Five electrons on a sphere

Five electrons move on a continuous sphere of radius R = 0.1 bohr. In units of R and ħ²/mR², and with angular momenta l, H = Σ½lᵢ² + ΣV over ten pairs, with V = 0.1/r along the chord r. E is the lowest level of symmetry ²Pᵉ.

Bounds are rounded outwards (lower ones down, upper ones up); a tiny safety margin can shift even round values. Gaps come from the printed numbers.

Shells l = 0, 1, 2, 3, … have energies 0, 1, 3, 6, … This symmetry first occurs in the configuration sp⁴, and has 1, 2, 2, 8, 3, 4, 9, … multiplets at kinetic energies 4, 5, 7, 8, 9, 10, 11, … So r ≤ 2 gives E ≥ 4 + 10 × 0.05 = 4.5.

In Legendre polynomials 1/r = ΣPₖ and r = 4/3 − (4/5)P₁ − (4/21)P₂ − … By exchange symmetry and angular momentum J, that state and the first of some other symmetries have these numbers of pairs.
pair | J | ⟨1/r⟩ = ⟨P₀⟩ + ⟨P₁⟩ + … | ⟨r⟩ | ²Pᵉ | ⁴Pᵉ | ²Sᵉ | ²Dᵉ
sp, antisymmetric | 1 | 1 − 1/3 = 2/3 | 8/5 | 2 | 7/2 | 3 | 3
sp, symmetric | 1 | 1 + 1/3 = 4/3 | 16/15 | 2 | 1/2 | 1 | 1
p², antisymmetric | 1 | 1 + 0 − 1/5 = 4/5 | 48/35 | 4 | 4 | 3 | 3
p², symmetric | 0 | 1 + 0 + 2/5 = 7/5 | 44/35 | 1/3 | 1/3 | 4/3 | 1/3
p², symmetric | 2 | 1 + 0 + 1/25 = 26/25 | 232/175 | 5/3 | 5/3 | 5/3 | 8/3
For ²Pᵉ, first order is 4 + 0.1 × (1.3333 + 2.6667 + 3.2000 + 0.4667 + 1.7333), so E ≤ 4.941. Bazley's V ≥ Π(ΠV⁻¹Π)⁻¹Π, with Π projecting on this configuration, puts 1/⟨r⟩ for ⟨1/r⟩, giving 4 + 0.1 × (1.2500 + 1.8750 + 2.9167 + 0.2652 + 1.2572) ≈ 4.756. The untouched levels start at 5, so E ≥ 4.756.

Projecting V + c on all products under a kinetic cut leaves the others above cut − 10c. For example 1/(V + 1.4) ≈ 0.669 − 0.0377P₁ − 0.0329P₂ − 0.0292P₃ − … Against Rayleigh–Ritz there, relative to the Coulomb shift 0.933:
cut | multiplets | c | lower | upper | gap | time
8 | 5 | 0.3 | 4.869 | 4.936 | 7.2% | 50 ms
9 | 13 | 0.4 | 4.884 | 4.934 | 5.4% | 0.10 s
12 | 29 | 0.7 | 4.895 | 4.934 | 4.2% | 0.25 s
16 | 81 | 1.1 | 4.907 | 4.933 | 2.8% | 0.78 s
19 | 176 | 1.4 | 4.909 | 4.933 | 2.6% | 3.2 s
At the last cut c = 0 would give 4.873. Altogether 4.909 ≤ E ≤ 4.933. In the trial state's main configurations, the projected (and trial) state has weight 0.997 (0.996) in sp⁴ and 0.002 (0.002) in s²p²d, and its pairs average P₁ ≈ −0.012 (−0.013), P₂ ≈ −0.061 (−0.062) and P₃ ≈ −0.0003 (−0.001).

The same method encloses those other symmetries' lowest levels.
symmetry | first in | first order | lowest level | against E
⁴Pᵉ | sp⁴ | 4 + 0.1 × (2.3333 + 0.6667 + 3.2000 + 0.4667 + 1.7333) ≈ 4.840 | [4.821, 4.835] | 0.074 to 0.112 below
²Sᵉ | sp⁴ | 4 + 0.1 × (2.0000 + 1.3333 + 2.4000 + 1.8667 + 1.7333) ≈ 4.933 | [4.898, 4.927] | order undecided
²Dᵉ | sp⁴ | 4 + 0.1 × (2.0000 + 1.3333 + 2.4000 + 0.4667 + 2.7733) ≈ 4.897 | [4.869, 4.890] | 0.019 to 0.064 below